H₄³⁺ as a T: a lower bound from the local energy of a combination of Slater functions

An electron moves around these fixed nuclei, with positions (x, y, z) in bohr:
  1: charge 1 at (−0.2, 0, 0)
  2: charge 1 at (0.6, 0, 0)
  3: charge 1 at (−0.2, 0.8, 0)
  4: charge 1 at (−0.2, −0.8, 0)
E is the ground-state energy. In atomic units, without the constant repulsion between the nuclei, H = −∇²/2 + V, where V is the sum over the nuclei of −(charge)/(distance from the nucleus). Write Δ for ∇².
A variational calculation with many Gaussians gives E ≈ −3.6571 (computed). The task is to prove a lower bound without a basis set.

Terms that are alike share a coefficient, and are written as sums:
  Σ is over all the nuclei
  Σ_K is over the pair (1, 2), 0.80 apart
  Σ_L is over the pairs (1, 3) and (1, 4), 0.80 apart
  Σ_M is over the pairs (2, 3) and (2, 4), 1.1 apart
  Σ_T is over the triples (1, 2, 3) and (1, 2, 4)
Inside a sum, a, b and d are the electron's distances from the first, second and third nucleus. So |∇a| = 1 and Δa = 2/a, and c = ∇a·∇b is the cosine of the angle between the directions to the two nuclei. Also r² = x² + y² + z².

For a positive function P, which may have cusps but no kink across a surface, the local energy of φ = P is
  W = Hφ/φ = V − ΔP/(2P).
For any state ψ, integration by parts gives ⟨ψ|H − W|ψ⟩ = ∫|∇ψ − ψ∇φ/φ|²/2 ≥ 0, so E ≥ inf W (Barta's inequality). If P is a linear combination of fixed functions, W ≥ a given bound is one linear constraint on the coefficients for each point, so the best bound comes from linear programs, and needs no integrals. Only a few constraints are active. Adding a multiple of f to P changes W at the rate ((V − W)f − Δf/2)/P. The sum of these rates, weighted by the active constraints' Lagrange multipliers, is the rate at which the best bound starts to change, so it gives the coefficient's sign. The exception is an f that outgrows P far away, as a negative coefficient would then make P negative. Limits are for ε → 0⁺. Where W diverges, the constraint is that its leading coefficient is not negative, and the rates are those of that coefficient. The rates use the printed coefficients. Multipliers and optimized values are only computed. The multipliers add up to 1, apart from those where W diverges, and negligible ones are left out. “Proved” means that P > 0 and W ≥ the bound were verified for all configurations by interval arithmetic on boxes, with 1/r as a coordinate far away, and with each pole bounded through its coefficient. Proved bounds are rounded down, and the gaps and their percentages come from the bounds and E as printed.

Far away, W tends to −k²/2 if P falls off as exp(−kr), so the bound can only approach E if k ≤ √(−2E) ≈ 2.70. Start with equal orbitals on all the nuclei, P = Σ(exp(−2.3a)). At a nucleus, W has a pole with coefficient 2.3/P minus the charge. For one nucleus of each kind:
  nucleus 1: P ≈ 1.476, coefficient 0.558
  nucleus 2: P ≈ 1.307, coefficient 0.760
  nucleus 3: P ≈ 1.258, coefficient 0.828
No pole is negative, and E ≥ −4.96 is proved, which leaves a gap of 1.3 to the computed E.

Each new term comes from a scan of simple ones, with exponents and constants sized from the variational calculation. Every candidate in turn is added, with all the coefficients roughly optimized, and is set aside if that fails or makes them very large. One of the rest is picked by how close its bound comes to the computed E, with a penalty for a long formula. The other candidates shown are sampled afterwards, favouring those that gain, but leaving out any that beat it or nearly tie. Pairs of the candidates shown are tried too, though some may be skipped. A pair is kept only if it looks clearly better than those tried that include the term picked and have no tiny coefficient. The search also tries dropping a term that it added earlier. These tries are reported only when they are adopted.

Round 1. About 130 candidates are tried for a term βf, including these:
  f = Σ_L(exp(−2.3a)/(2 + b)), Δf = Σ_L((−4.6/(a(2 + b)) + 5.29/(2 + b) − 2/(b(2 + b)²) + 4.6c/(2 + b)² + 2/(2 + b)³) exp(−2.3a)).
  f = Σ_T(exp(−0.77a − 0.77b − 0.77d)).
  f = exp(−4√(0.5 + r²)), Δf = (16r²/(0.5 + r²) + 4r²/((0.5 + r²)√(0.5 + r²)) − 12/√(0.5 + r²)) exp(−4√(0.5 + r²)).
  f = Σ_L(exp(−2.3a)/(1 + b)), Δf = Σ_L((−4.6/(a(1 + b)) + 5.29/(1 + b) − 2/(b(1 + b)²) + 4.6c/(1 + b)² + 2/(1 + b)³) exp(−2.3a)).
With all the coefficients optimized again:
  f | best β | bound
  Σ_L(exp(−2.3a)/(2 + b)) | 1.3 | −4.82
  Σ_T(exp(−0.77a − 0.77b − 0.77d)) | 3.7 | −4.08
  exp(−4√(0.5 + r²)) | 10 | −4.28
  Σ_L(exp(−2.3a)/(1 + b)) | 0.67 | −4.84
Keep Σ_T(exp(−0.77a − 0.77b − 0.77d)), so that P = Σ(exp(−2.3a)) + β Σ_T(exp(−0.77a − 0.77b − 0.77d)).
With β = 4, E ≥ −4.09 is proved, which leaves a gap of 0.43.
At the optimum, the active constraint is:
  (1) (−0.5, 0.2, 0), 0.36 from nucleus 1: multiplier 1

Round 2. About 130 candidates are tried for a term γf, including these:
  f = Σ_L((a² − b²) exp(−6a)), Δf = Σ_L((−36a + 12b²/a + 36a² − 36b² + 24bc) exp(−6a)).
  f = x exp(−4√(0.5 + r²)), Δf = (16r²x/(0.5 + r²) + 4r²x/((0.5 + r²)√(0.5 + r²)) − 20x/√(0.5 + r²)) exp(−4√(0.5 + r²)).
  f = x exp(−4√(2 + r²)), Δf = (16r²x/(2 + r²) + 4r²x/((2 + r²)√(2 + r²)) − 20x/√(2 + r²)) exp(−4√(2 + r²)).
One more from the sample is left out, because its weighted sum of rates is unreliable.
With all the coefficients optimized again:
  f | rate at (1) | best γ | bound
  Σ_L((a² − b²) exp(−6a)) | 0.23 | 0.062 | −4.06
  x exp(−4√(0.5 + r²)) | −0.036 | −8.3 | −3.86
  x exp(−4√(2 + r²)) | −0.0019 | −120 | −3.92
Keep x exp(−4√(0.5 + r²)), so that P = Σ(exp(−2.3a)) + β Σ_T(exp(−0.77a − 0.77b − 0.77d)) + γx exp(−4√(0.5 + r²)).
With γ = −8.3 and β = 4.7, E ≥ −3.87 is proved, which leaves a gap of 0.21.
At the optimum, the active constraints are:
  (1) (0.3, 0, 0.5), 0.58 from nucleus 2: multiplier 0.44
  (2) (−0.46, 0.46, 0), 0.43 from nucleus 3: multiplier 0.35
  (3) (−0.35, 0, 0), 0.15 from nucleus 1: multiplier 0.21

Round 3. So far k = 2.3. Try other values in P = Σ(exp(−ka)) + β Σ_T(exp(−ka/3 − kb/3 − kd/3)) + γx exp(−4√(0.5 + r²)), with k/3 rounded up to two digits, optimizing the coefficients for each:
  k = 1.9: −4.734
  k = 2.1: −4.149
  k = 2.3: −3.860
  k = 2.5: −3.942
  k = 2.7: −4.246
So k stays at 2.3.

Round 4. About 130 candidates are tried for a term δf, including these:
  f = Σ_K(a exp(−2.3b)), Δf = Σ_K((2/a − 4.6a/b + 5.29a − 4.6c) exp(−2.3b)). It outgrows P far away, so δ ≥ 0.
  f = Σ_L((b² − a²) exp(−4b)), Δf = Σ_L((8a²/b − 24b − 16a² + 16ac + 16b²) exp(−4b)).
  f = x exp(−4√(2 + r²)).
  f = Σ_L((b − a) exp(−2.3b)), Δf = Σ_L((−2/a + 2/b − 4.6(b − a)/b + 4.6(c − 1) + 5.29(b − a)) exp(−2.3b)).
  f = Σ_M((a − b) exp(−2.3a)), Δf = Σ_M((2/a − 4.6(a − b)/a − 2/b + 4.6(c − 1) + 5.29(a − b)) exp(−2.3a)).
One more from the sample is left out, because its weighted sum of rates is unreliable.
With all the coefficients optimized again:
  f | rates at (1), (2), (3) | weighted sum | best δ | bound
  Σ_K(a exp(−2.3b)) | −0.093, −0.045, −0.18 | −0.094 | no gain (meaning under about 1% of what is left to gain)
  Σ_L((b² − a²) exp(−4b)) | 0.018, 0.40, 0.0062 | 0.15 | 0.22 | −3.850
  x exp(−4√(2 + r²)) | 0.00127, −0.00112, −0.00000267 | 0.00017 | no gain
  Σ_L((b − a) exp(−2.3b)) | 0.054, 0.42, 0.29 | 0.23 | 0.24 | −3.821
  Σ_M((a − b) exp(−2.3a)) | 0.27, 0.078, 0.077 | 0.16 | 0.092 | −3.845
Keep Σ_L((b − a) exp(−2.3b)), so that P = Σ(exp(−2.3a)) + β Σ_T(exp(−0.77a − 0.77b − 0.77d)) + γx exp(−4√(0.5 + r²)) + δ Σ_L((b − a) exp(−2.3b)).
With δ = 0.24, γ = −6 and β = 4.3, E ≥ −3.826 is proved, which leaves a gap of 0.17.

Round 5. About 120 candidates are tried for a term ηf, including these:
  f = exp(−4√(2 + r²)), Δf = (16r²/(2 + r²) + 4r²/((2 + r²)√(2 + r²)) − 12/√(2 + r²)) exp(−4√(2 + r²)).
  f = Σ_M(exp(−1.84a − 0.46b)), Δf = Σ_M((−3.68/a − 0.92/b + 0.2116(17 + 8c)) exp(−1.84a − 0.46b)).
  f = Σ_K(exp(−2.3a − 1.15b)), Δf = Σ_K((−4.6/a − 2.3/b + 1.3225(5 + 4c)) exp(−2.3a − 1.15b)).
  f = Σ_L(exp(−2.3b)/(2 + a)), Δf = Σ_L((−4.6/(b(2 + a)) + 5.29/(2 + a) − 2/(a(2 + a)²) + 4.6c/(2 + a)² + 2/(2 + a)³) exp(−2.3b)).
With all the coefficients optimized again:
  f | best η | bound
  exp(−4√(2 + r²)) | 94 | −3.766
  Σ_M(exp(−1.84a − 0.46b)) | −0.18 | −3.814
  Σ_K(exp(−2.3a − 1.15b)) | 0.22 | −3.816
  Σ_L(exp(−2.3b)/(2 + a)) | −0.13 | −3.815
Keep exp(−4√(2 + r²)), so that P = Σ(exp(−2.3a)) + β Σ_T(exp(−0.77a − 0.77b − 0.77d)) + γx exp(−4√(0.5 + r²)) + δ Σ_L((b − a) exp(−2.3b)) + η exp(−4√(2 + r²)).
With η = 90, δ = 0.29, γ = −3 and β = 2.56, E ≥ −3.767 is proved, which leaves a gap of 0.11.
At the optimum, the active constraints are:
  (1) (0.18, 0, 0.21), 0.43 from nucleus 1: multiplier 0.52
  (2) (−0.42, 0, 0), 0.22 from nucleus 1: multiplier 0.46
  (3) (−0.16, 0.86, 0), 0.072 from nucleus 3: multiplier 0.02

Round 6. About 120 candidates are tried for a term ζf, including these:
  f = Σ_L(a² exp(−2.3b)), Δf = Σ_L((6 − 4.6a²/b + 5.29a² − 9.2ac) exp(−2.3b)). It outgrows P far away, so ζ ≥ 0.
  f = Σ_L(exp(−2a − 2b)), Δf = Σ_L((−4/a − 4/b + 8 + 8c) exp(−2a − 2b)).
  f = Σ_K((a + b)² exp(−1.15a − 1.15b)), Δf = Σ_K((4(a + b)/a − 2.3(a + b)²/a + 4(a + b)/b − 2.3(a + b)²/b + 4(1 + c) − 9.2(1 + c)(a + b) + 2.645(1 + c)(a + b)²) exp(−1.15a − 1.15b)). It outgrows P far away, so ζ ≥ 0.
  f = Σ_K(a exp(−2.3b)). It outgrows P far away, so ζ ≥ 0.
  f = Σ_K(b exp(−2.3a)), Δf = Σ_K((2/b − 4.6b/a + 5.29b − 4.6c) exp(−2.3a)). It outgrows P far away, so ζ ≥ 0.
  f = Σ_K(exp(−0.46a − 1.84b)), Δf = Σ_K((−0.92/a − 3.68/b + 0.2116(17 + 8c)) exp(−0.46a − 1.84b)).
  f = Σ_K((b − a) exp(−2.3b)), Δf = Σ_K((−2/a + 2/b − 4.6(b − a)/b + 4.6(c − 1) + 5.29(b − a)) exp(−2.3b)).
With all the coefficients optimized again:
  f | rates at (1), (2), (3) | weighted sum | best ζ | bound
  Σ_L(a² exp(−2.3b)) | −0.26, −0.36, 6.3 | −0.17 | no gain
  Σ_L(exp(−2a − 2b)) | −0.11, 0.23, 0.85 | 0.066 | 0.50 | −3.747
  Σ_K((a + b)² exp(−1.15a − 1.15b)) | −0.81, −0.71, −2.8 | −0.80 | no gain
  Σ_K(a exp(−2.3b)) | −0.52, −0.13, −0.47 | −0.34 | no gain
  Σ_K(b exp(−2.3a)) | −0.52, 1.3, −1.1 | 0.31 | 0.020 | −3.761
  Σ_K(exp(−0.46a − 1.84b)) | 0.11, −0.17, −0.63 | −0.034 | −0.13 | −3.764
  Σ_K((b − a) exp(−2.3b)) | 0.51, −0.0033, −0.12 | 0.26 | 0.24 | −3.726
Keep Σ_K((b − a) exp(−2.3b)), so that P = Σ(exp(−2.3a)) + β Σ_T(exp(−0.77a − 0.77b − 0.77d)) + γx exp(−4√(0.5 + r²)) + δ Σ_L((b − a) exp(−2.3b)) + η exp(−4√(2 + r²)) + ζ Σ_K((b − a) exp(−2.3b)).
With ζ = 0.24, η = 90, δ = 0.3, γ = −3.7 and β = 2.28, E ≥ −3.727 is proved, which leaves a gap of 0.070.

In all, P = Σ(exp(−2.3a)) + 2.28 Σ_T(exp(−0.77a − 0.77b − 0.77d)) − 3.7x exp(−4√(0.5 + r²)) + 0.3 Σ_L((b − a) exp(−2.3b)) + 90 exp(−4√(2 + r²)) + 0.24 Σ_K((b − a) exp(−2.3b))
gives E ≥ −3.727. The gap is 1.9% of the binding energy, −E.